Closing an energy window from both sides: the valence electrons of AlB at 4.25 Å

AlB, with its nuclei 4.25 Å apart along z. We keep 6 electrons in 8 localized RHF/cc-pVDZ orbitals, and freeze the other 12. Filled in the mean field: 1 = s(B), 2 = s(Al), 3 = πx(Al–B). Empty: 4 = πx*(Al–B), 5 = py(Al), 6 = pz(Al), 7 = py(B), 8 = pz(B).

H = Σ h_pq E_pq + ½ Σ (pq|rs)(E_pq E_rs − δ_qr E_ps), where E_pq = a_p†a_q + b_p†b_q, and a and b annihilate up and down electrons. Our bounds are for this finite model, defined by these rounded integrals, with h_pq = h_qp, (pq|rs) = (qp|rs) = (rs|pq) and all others zero. Repulsion integrals under 2 were replaced by their mean field. All energies are in millihartree.
h11 = −1722, h22 = −1391, h33 = −1271, h44 = −1273, h55 = −1127, h66 = −1164, h77 = −1485, h88 = −1502, h12 = −6, h16 = 22, h18 = 52, h26 = −77, h28 = 4, h34 = 164, h57 = −7, h68 = 10
(11|11) = 460, (11|22) = 124, (11|33) = 288, (11|44) = 259, (11|55) = 120, (11|66) = 134, (11|77) = 453, (11|88) = 455, (22|22) = 356, (22|33) = 189, (22|44) = 237, (22|55) = 317, (22|66) = 318, (22|77) = 122, (22|88) = 127, (33|33) = 238, (33|44) = 235, (33|55) = 174, (33|66) = 182, (33|77) = 276, (33|88) = 278, (44|44) = 250, (44|55) = 212, (44|66) = 218, (44|77) = 249, (44|88) = 252, (55|55) = 312, (55|66) = 278, (55|77) = 119, (55|88) = 123, (66|66) = 314, (66|77) = 131, (66|88) = 138, (77|77) = 481, (77|88) = 433, (88|88) = 485
(13|13) = 48, (14|14) = 40, (16|16) = 2, (17|17) = 95, (18|18) = 96, (23|23) = 23, (24|24) = 41, (25|25) = 68, (26|26) = 68, (34|34) = 113, (35|35) = 6, (36|36) = 7, (37|37) = 12, (38|38) = 13, (45|45) = 10, (46|46) = 10, (47|47) = 10, (48|48) = 10, (56|56) = 18, (78|78) = 25
(11|16) = −18, (11|26) = 24, (11|28) = −7, (11|34) = −149, (11|68) = 4, (22|16) = 6, (22|18) = −17, (22|28) = 8, (22|34) = 87, (22|68) = 3, (33|16) = −7, (33|18) = −9, (33|26) = 16, (33|34) = −52, (33|68) = 2, (44|16) = −5, (44|18) = −9, (44|26) = 9, (44|34) = −17, (44|68) = 3, (55|16) = 5, (55|18) = −16, (55|28) = 7, (55|34) = 71, (55|68) = 2, (66|16) = 6, (66|18) = −21, (66|26) = 3, (66|28) = 6, (66|34) = 66, (66|68) = 2, (77|16) = −18, (77|26) = 22, (77|28) = −7, (77|34) = −141, (77|57) = −2, (77|68) = 4, (88|16) = −17, (88|26) = 25, (88|28) = −8, (88|34) = −139, (88|68) = 5
(12|18) = −2, (12|26) = 2, (13|14) = −44, (13|23) = 2, (13|24) = 2, (13|46) = 4, (14|23) = −2, (14|24) = −2, (14|36) = 2, (14|46) = −3, (16|34) = 10, (17|25) = 3, (17|56) = 2, (17|67) = −6, (18|26) = −6, (18|34) = −7, (18|68) = −3, (23|24) = 30, (23|36) = 2, (23|48) = 2, (24|36) = 2, (24|48) = 2, (25|58) = 3, (26|34) = −9, (28|34) = 6, (35|45) = 8, (36|46) = 8, (37|47) = −11, (38|48) = −11

We want a narrow window on the energy E of the lowest singlet. Is the lower bound or the trial state more at fault? The variational 2-RDM (two-electron reduced density matrix) lower bound, or bootstrap, is a semidefinite program. Its unknowns are the one- and two-body moments (expectation values), and it minimizes ⟨H⟩ under conditions that the true state meets. The moments that it finds, the minimizer, need not be those of any state. They can be taken real, and averaged over spin rotations and the changes of orbitals' signs that leave H unchanged. We start with the sum rules ⟨N⟩ = 6, ⟨E_pq N⟩ = 6⟨E_pq⟩ and ⟨S²⟩ = 0, and with ⟨O†O⟩ ≥ 0 for every O that removes two electrons (the P condition), adds two (Q) or moves one (G). At each step we try further conditions, going on to larger ones, up to a limit, if none gains much. We shortlist them by their results, and from that list keep the cheapest that gains at least half as much as the best. We then try some larger trial states, and take the smallest that would gain more than that condition did. As if full CI were out of reach, we allow at most 999 coefficients.

For orbital 1, say, α1 = a1†a1, β1 = b1†b1, α1′ = 1 − α1, n1 = E11, m1 = 2 − n1, S1 is its spin, and z1 and s1 project on zero and single occupation. A configuration lists the number of electrons in each orbital. The upper bound comes from a cheap configuration-interaction (CI) trial state, here CI in the configurations 22000101, 02000121, 20002101, 22000002, 22000200, 02110101 and 02200101, at −5585.323. Its main configurations, with their weights rounded down, are 22000101 91.1%, 02000121 2.5%, 20002101 1.8%, 22000002 1.8%, 22000200 1.1%, 02200101 0.74%. We start from the minimizer's likeliest configuration, and add others, now and later, in order of their gains in perturbation theory. Numbers are computed in floating point unless they are called proved. Proved bounds are rounded outwards. Unproved energies and gains can be off by 1 in their last digit, as we round them so that they add up. Working uses the printed numbers, an expectation value given without working uses the unrounded moments, and a 0 may be a small number rounded.

Step 1. P, Q and G give −5624.291, which leaves a gap of 38.968. We show a few of the moments, rounded, in units of 10⁻⁴. We mostly pick ones that differ a lot from the trial state's, or that a test below depends on.
moment | meaning | trial state | minimizer
n6 | electrons in pz(Al) | 9932 | 5188
z1 | s(B) empty | 397 | 911
S1·S6 | spin correlation of s(B) and pz(Al) | 0 | −281
S1·S8 | spin correlation of s(B) and pz(B) | 0 | 334
S6·S8 | spin correlation of pz(Al) and pz(B) | −7274 | −2251
E43 | an electron from πx(Al–B) to πx*(Al–B) | −102 | −896
E81² | a pair from s(B) to pz(B) | 0 | −2358
Against the trial state, the minimizer changes the terms of H that move no electrons by +102.61. Among the others, it saves most on moving an electron from πx(Al–B) to πx*(Al–B) (−75.88).

Erdahl's T1 condition is ⟨O†O + OO†⟩ ≥ 0 for any sum O of products of three annihilators. The three-body terms cancel. T2 is like T1, but for products of a creator followed by two annihilators. The negative eigenvalues of the whole T1 matrix, over spin orbitals, add up to −4810 in those units, with most weight on products of the orbitals 178 (15%), 256 (14%), 246 (12%) and 266 (6%). Those of T2 add up to −32606, led by 1†16 (4%), 1†18 (4%), 2†28 (4%) and 2†26 (4%).

To find the numbered tests, we scan thousands of simple inequalities at the minimizer, and pick a few that it breaks, favouring short ones with a large estimated gain.

(1) The spin of s(B) can't pair fully with py(Al) and pz(Al) at once. They have spin j ≤ 1, and its product with a spin ½ is at least −(j + 1)/2. So S1·(S5 + S6) ≥ −s1.
⟨s1 + S1·S5 + S1·S6⟩ = 75 + (−180) + (−281) = −386, which is impossible. The trial state gives 0.

(2) X = β1′ + β8 − α1′ takes integer values, so X(X − 1) ≥ 0.
⟨½X(X − 1)⟩ = ⟨α1′ − α1′β1′ − α1′β8 + β1′β8⟩ = 948 − 911 − 678 + 455 = −186, which is impossible. The trial state gives 0.

T2′ extends T2 by letting each of its two squares add its own single annihilators, on any of the same orbitals, to O. Braces limit O to some orbitals. Three sets in braces give the orbitals for each of O's three factors. Doublet or quartet limits O to that spin. We can ask that a few orbitals have a positive reduced density matrix, with only the electron numbers and spins that the other orbitals can complete. Its higher moments are new unknowns, shared with any other condition on those orbitals.
A condition's cost is its number of Lagrange multipliers: one for an equation or inequality, and r(r + 1)/2 for each spin block with r rows, which makes 6304 for P, Q and G. Its least eigenvalue is that of its matrix at the current minimizer, in the moments' units, with a row for each distinct product of operators. Its gain is the rise in the bound when we add it and solve again. A density matrix has a row for each allowed state. Higher moments are chosen to make the least eigenvalue as large as possible, even where kept conditions share them.
To search for good orbitals for a type of condition, we estimate the gains of many choices, solve with up to three of the most promising, and list the best. Other candidates may just take the orbitals of a numbered test. In all we solve with 11 conditions, and list 7.
condition | cost | least eigenvalue | gain
(2) alone | 1 | – | 1.006
(1) alone | 1 | – | 1.255
density matrix of {1,8} | 15 | −158 | 1.481
T1 on {2}{3,4,5}{1,5,6,8} | 342 | −261 | 1.680
T2′ on {1,2,8} | 606 | −472 | 1.569
T2′ on {1,2}†{1,2}{3,4,5,6} | 1126 | −391 | 8.006
quartet T2 on {1,3,4,5,6} | 1275 | −197 | 5.070
We keep T2′ on {1,2}†{1,2}{3,4,5,6}, and the gap falls to 30.962.

We can also lower the upper bound. The trial state has 8 coefficients, one for each spin-adapted configuration, and we try some with more.
trial state | coefficients | fall in energy
the same CI with 02020101, 20020101, 20110101 and 00002121 added | 13 | 9.102
the same CI with 02020101, 20020101, 20110101, 00002121, 20200101, 02000022, 02000220 and 20002002 added | 17 | 11.589
CI with no singly occupied orbital (DOCI) | 56 | 4.140
CI with at most two singly occupied orbitals | 476 | 13.184
We move to the same CI with 02020101, 20020101, 20110101 and 00002121 added, at −5594.425, and the gap falls to 21.860.

Step 2. The unit is now 10⁻³.
moment | meaning | trial state | minimizer
n8 | electrons in pz(B) | 1006 | 512
z1 | s(B) empty | 46 | 76
S1·S8 | spin correlation of s(B) and pz(B) | 0 | 27
S6·S8 | spin correlation of pz(Al) and pz(B) | −729 | −224
E43 | an electron from πx(Al–B) to πx*(Al–B) | −14 | −116

The negative eigenvalues of T1 add up to −1016, led by 268 (15%), 288 (9%), 258 (8%) and 248 (8%). Those of T2 add up to −5566, led by 1†28 (3%), 2†28 (3%), 1†18 (2%) and 1†16 (2%).

(3) The spin of pz(B) can couple to s(B) only while that holds one electron, and S1·S8 is −¾ in a singlet and ¼ in a triplet. So S1·S8 ≤ ¼ s1.
⟨¼ s1 − S1·S8⟩ = ¼(18) − 27 = −22.5, which is impossible. The trial state gives 0.

(4) The spin of s(B) can't pair fully with s(Al), py(Al) and pz(Al) at once. They have spin j ≤ 3/2. So S1·(S2 + S5 + S6) ≥ −(5/4) s1.
⟨(5/4) s1 + S1·S2 + S1·S5 + S1·S6⟩ = (5/4)(18) + (−3) + (−13) + (−13) = −6.5, which is impossible. The trial state gives 0.

We solve with 19 conditions, and list 9. From a long list like this one we also drop some at random, but never the best of all.
condition | cost | least eigenvalue | gain
(3) alone | 1 | – | 0.485
density matrix of {1,2,5,6} | 902 | −0.41 | 2.589
T2′ on {1,6,8}†{1,6}{1,2,8} | 981 | −43 | 1.162
quartet T2 on {2,3,4,6,8}†{1,3,6,8}{2,3,6,8} | 1275 | −32 | 0.391
quartet T2 on {1,3,4,5,6} | 1275 | −10 | 0.927
density matrices of {1,4,6,8} and {1,5,6,8} | 1804 | −0.94 | 2.343
T2′ on {1,3,4,6,8} | 10455 | −59 | 1.917
quartet T2 on {1,2,3,4,6,7,8} | 10878 | −41 | 3.377
T2′ on {1,2,6,8}†{1,2,3,4}{2,3,4,6,8} | 10912 | −47 | 3.112
We keep the density matrix of {1,2,5,6}, and the gap falls to 19.271.

trial state | coefficients | fall in energy
CI with a fixed number of electrons in each group of orbitals (2 in {1,7}, 2 in {2,6}, 1 in {3,4}, 1 in {5,8}) | 68 | −20.469
CISD (up to two electrons moved from 22000101) | 226 | 1.907
multireference CISD (up to two electrons moved from 22000101, 02000121 or 20002101) | 511 | 4.582
CISDT (up to three electrons moved from 22000101) | 666 | 4.151
We move to multireference CISD (up to two electrons moved from 22000101, 02000121 or 20002101), at −5599.007, and the gap falls to 14.689.

Step 3. The unit is now 10⁻⁴.
moment | meaning | trial state | minimizer
n8 | electrons in pz(B) | 10086 | 5573
m1n8 | holes in s(B) times electrons in pz(B) | 998 | 1724
n6n8 | electrons in pz(Al) times electrons in pz(B) | 9645 | 3500
S6·S8 | spin correlation of pz(Al) and pz(B) | −7213 | −2425
E43 | an electron from πx(Al–B) to πx*(Al–B) | −72 | −446
Against the trial state, the minimizer changes the terms of H that move no electrons by +80.91. Among the others, it saves most on moving an electron from πx(Al–B) to πx*(Al–B) (−62.64).

The negative eigenvalues of T1 add up to −4655, led by 268 (12%), 168 (9%), 248 (8%) and 178 (7%). Those of T2 add up to −31977, led by 1†16 (3%), 1†18 (3%), 2†28 (3%) and 6†38 (3%).

(5) X = α5 + α6 + α8 − α2′ takes integer values, so X(X − 1) ≥ 0.
⟨½X(X − 1)⟩ = ⟨α2′ − α2′α5 − α2′α6 − α2′α8 + α5α6 + α5α8 + α6α8⟩ = 608 − 291 − 318 − 376 + 119 + 121 + 67 = −70, which is impossible. The trial state gives 5.2.

(6) This tests the spins and occupations of s(B), py(B) and pz(B) with the T1 operators u = a1a7b8, v = a1b7a8 and w = b1a7a8, writing (u,v) for ⟨u†v + vu†⟩.
(u,u) = ⟨α1α7β8 + α1′α7′β8′⟩ = ⟨α1′ − α1′α7 − α1′β8 + α7β8⟩ = 735 − 408 − 453 + 127 = 1
(v,v) = ⟨α1β7α8 + α1′β7′α8′⟩ = ⟨α1′ − α1′β7 − α1′α8 + β7α8⟩ = 735 − 386 − 409 + 127 = 67
(w,w) = ⟨β1α7α8 + β1′α7′α8′⟩ = ⟨β1′ − β1′α7 − β1′α8 + α7α8⟩ = 735 − 386 − 453 + 250 = 146
(u,v) = ⟨−a7†b8†b7a8⟩ = 124
(u,w) = ⟨−a1†b8†b1a8⟩ = 44
(v,w) = ⟨−a1†b7†b1a7⟩ = −21
For O = 5u − 4v − w, (O,O) = 25(1) + 16(67) + 146 − 40(124) − 10(44) + 8(−21) = −4325, which is impossible. The trial state gives 4519. Mixing in 4325/8844 ≈ 49% of the trial state would repair it, so alone it can close at most that much of the gap.

condition | cost | least eigenvalue | gain
(6) alone | 1 | – | 0.106
(5) alone | 1 | – | 0.031
(6) for every choice of orbitals | 336 | – | 0.106
quartet T2 on {1,2,3,8}†{1,3,4,6,8}{2,3,4,6,8} | 1830 | −161 | 1.770
T1 on {1,2,3,6,8}{1,2,4,7,8}{2,3,4,6,7,8} | 6516 | −345 | 0.836
T2 on {1,2,4,6,8} | 9150 | −373 | 2.081
T2′ on {1,2,4,6,8} | 10455 | −394 | 2.200
quartet T2 on {1,2,3,4,6,7,8} | 10878 | −304 | 2.836
We keep quartet T2 on {1,2,3,8}†{1,3,4,6,8}{2,3,4,6,8}, and the gap falls to 12.919.

trial state | coefficients | fall in energy
the same CI with 00220101, 02110002 and 02200002 added | 514 | 0.669
the same CI with 00220101, 02110002, 02200002, 20110200, 02020002, 20020200, 02110200 and 20020002 added | 519 | 1.009
The condition gained more, so the trial state stays.

Step 4.
moment | meaning | trial state | minimizer
n8 | electrons in pz(B) | 10086 | 5514
m1n7 | holes in s(B) times electrons in py(B) | 1107 | 1757
S6·S8 | spin correlation of pz(Al) and pz(B) | −7213 | −2365
S7·S8 | spin correlation of py(B) and pz(B) | 0 | 217
E43 | an electron from πx(Al–B) to πx*(Al–B) | −72 | −402

The negative eigenvalues of T1 add up to −3129, led by 268 (17%), 288 (10%), 248 (9%) and 178 (9%). Those of T2 add up to −20862, led by 1†16 (3%), 1†17 (3%), 2†28 (3%) and 1†18 (2%).

(7) This tests the spins and occupations of s(B), py(B) and pz(B) with the T1 operators u = a1a7b8 and v = a1b7a8.
(u,u) = ⟨α1α7β8 + α1′α7′β8′⟩ = ⟨α1′ − α1′α7 − α1′β8 + α7β8⟩ = 724 − 438 − 393 + 150 = 43
(v,v) = ⟨α1β7α8 + α1′β7′α8′⟩ = ⟨α1′ − α1′β7 − α1′α8 + β7α8⟩ = 724 − 440 − 365 + 150 = 69
(u,v) = ⟨−a7†b8†b7a8⟩ = 145
For O = u − v, (O,O) = 43 + 69 − 2(145) = −178, which is impossible. The trial state gives 214.

We solve with 13 conditions, and list 9.
condition | cost | least eigenvalue | gain
density matrix of {1,7,8} | 105 | −6.6 | 0.282
(7) for every choice of orbitals | 168 | – | 0.073
density matrix of {1,2,6,8} | 902 | −6.1 | 2.512
T1 on {1,2,8}{1,2,6,8}{2,3,4,7,8} | 2144 | −160 | 0.367
T2′ on {1,2,4,6,8} | 10455 | −283 | 0.917
quartet T2 on {1,2,3,4,6,7,8} | 10878 | −188 | 1.066
T2′ on {1,2,3,4,6,8}†{1,2,4,6,8}{1,2,4,6,8} | 15033 | −325 | 1.083
T2 on {1,2,3,4,6,8} | 27531 | −306 | 1.942
T2 on {1,2,3,4,6,7,8}†{1,2,8}{2,3,4,5,6,7,8} | 43512 | −204 | 2.589
We keep the density matrix of {1,2,6,8}, and the gap falls to 10.407.

trial state | coefficients | fall in energy
the same CI with 00220101, 02110002 and 02200002 added | 514 | 0.669
the same CI with 00220101, 02110002, 02200002, 20110200, 02020002, 20020200, 02110200 and 20020002 added | 519 | 1.009
The condition gained more, so the trial state stays.

Step 5.
moment | meaning | trial state | minimizer
n8 | electrons in pz(B) | 10086 | 4573
m1n7 | holes in s(B) times electrons in py(B) | 1107 | 1764
S6·S8 | spin correlation of pz(Al) and pz(B) | −7213 | −1469
S7·S8 | spin correlation of py(B) and pz(B) | 0 | 175
E43 | an electron from πx(Al–B) to πx*(Al–B) | −72 | −451
Against the trial state, the minimizer changes the terms of H that move no electrons by +83.29. Among the others, it saves most on moving an electron from πx(Al–B) to πx*(Al–B) (−70.21).

The negative eigenvalues of T1 add up to −1702, led by 178 (22%), 256 (15%), 177 (8%) and 167 (6%). Those of T2 add up to −20820, led by 1†17 (3%), 4†17 (3%), 1†16 (2%) and 2†25 (2%).

(8) This tests the spins and occupations of s(B), py(B) and pz(B) with the T1 operators u = a1a7b8, v = a1b7a8 and w = a1b6a7.
(u,u) = ⟨α1α7β8 + α1′α7′β8′⟩ = ⟨α1′ − α1′α7 − α1′β8 + α7β8⟩ = 695 − 434 − 380 + 130 = 11
(v,v) = ⟨α1β7α8 + α1′β7′α8′⟩ = ⟨α1′ − α1′β7 − α1′α8 + β7α8⟩ = 695 − 448 − 388 + 130 = −11, which is already impossible
(w,w) = ⟨α1β6α7 + α1′β6′α7′⟩ = ⟨α1′ − α1′β6 − α1′α7 + β6α7⟩ = 695 − 242 − 434 + 264 = 283
(u,v) = ⟨−a7†b8†b7a8⟩ = 117
(u,w) = ⟨b8†b6α1′ − b8†b6α7⟩ = 17 − (−19) = 36
(v,w) = ⟨a8†b7†b6a7⟩ = −42
For O = 3u − 3v − w, (O,O) = 9(11) + 9(−11) + 283 − 18(117) − 6(36) + 6(−42) = −2291, which is impossible. The trial state gives 2026.

condition | cost | least eigenvalue | gain
T1 on {1}{7}{6,8} | 13 | −127 | 0.147
T1 on {1,6,7,8} | 220 | −137 | 0.171
T2′ on {2,3,4,6,8} | 10455 | −216 | 0.614
quartet T2 | 25200 | −193 | 1.444
T2 on {1,2,3,4,5,8} | 27531 | −131 | 0.464
T2 on {1,2,3,4,6,7,8}†{1,2,8}{2,3,4,5,6,7,8} | 43512 | −173 | 1.772
We keep quartet T2, and the gap falls to 8.963.

trial state | coefficients | fall in energy
the same CI with 00220101, 02110002 and 02200002 added | 514 | 0.669
the same CI with 00220101, 02110002, 02200002, 20110200, 02020002, 20020200, 02110200 and 20020002 added | 519 | 1.009
The condition gained more, so the trial state stays.

Step 6.
moment | meaning | trial state | minimizer
n8 | electrons in pz(B) | 10086 | 4840
z1 | s(B) empty | 488 | 665
S1·S7 | spin correlation of s(B) and py(B) | −1 | 29
S6·S8 | spin correlation of pz(Al) and pz(B) | −7213 | −1758
E43 | an electron from πx(Al–B) to πx*(Al–B) | −72 | −479

The negative eigenvalues of T1 add up to −644, led by 178 (36%), 188 (16%), 256 (15%) and 246 (9%). Those of T2 add up to −2468, led by 1†17 (6%), 2†26 (5%), 1†11 (5%) and 2†25 (4%).

(9) The spin of py(B) can couple to s(B) only while that holds one electron. So S1·S7 ≤ ¼ s1.
⟨¼ s1 − S1·S7⟩ = ¼(65) − 29 = −12.75, which is impossible. The trial state gives 3.3. So alone it can close at most 12.75/16.05 ≈ 79% of the gap.

condition | cost | least eigenvalue | gain
(9) alone | 1 | – | 0.022
(9) for every choice of orbitals | 56 | – | 0.022
T2 on {2,3,4,6,8} | 9150 | −51 | 0.182
all of T1 | 15792 | −117 | 0.239
T2 on {1,2,3,4,6,7,8}†{1,2,8}{2,3,4,5,6,7,8} | 43512 | −63 | 0.634
We keep T2 on {1,2,3,4,6,7,8}†{1,2,8}{2,3,4,5,6,7,8}, and the gap falls to 8.329.

trial state | coefficients | fall in energy
the same CI with 00220101, 02110002 and 02200002 added | 514 | 0.669
the same CI with 00220101, 02110002, 02200002, 20110200, 02020002, 20020200, 02110200 and 20020002 added | 519 | 1.009
We move to the same CI with 00220101, 02110002 and 02200002 added, at −5599.676, and the gap falls to 7.660.

We stop here, as the conditions' gains have become small next to their total so far.

These six additions cost 73472. Leaving out each addition in turn would lose 0.000, 0.684, 0.000, 1.632, 0.306 and 0.634. So quartet T2 on {1,2,3,8}†{1,3,4,6,8}{2,3,4,6,8}, for one, could now be dropped. For comparison, with the last trial state, P, Q and G would leave 20.881 with all of T1 at a cost of 15792, or 6.005 with all of T2′ at a cost of 164856.

For the conditions that we kept, the Lagrange multipliers write H as a constant plus terms with nonnegative expectation values (a sum-of-squares certificate, too long to print). Rounding them and the trial state, checking in exact arithmetic and rounding the result outwards proves −5607.337 ≤ E ≤ −5599.676.
Evaluating the certificate in the trial state shows where the remaining gap is, rounded so as to add up: 1.966 in P, 3.290 in Q, 1.082 in G, 0.112 in the density matrix of {1,2,5,6}, 0.275 in the density matrix of {1,2,6,8}, 0.480 in quartet T2 and 0.455 in T2 on {1,2,3,4,6,7,8}†{1,2,8}{2,3,4,5,6,7,8}. The other conditions have under 0.001 each. Full CI, which is affordable here, gives −5600.511, so 0.835 of the gap is the trial state's own error.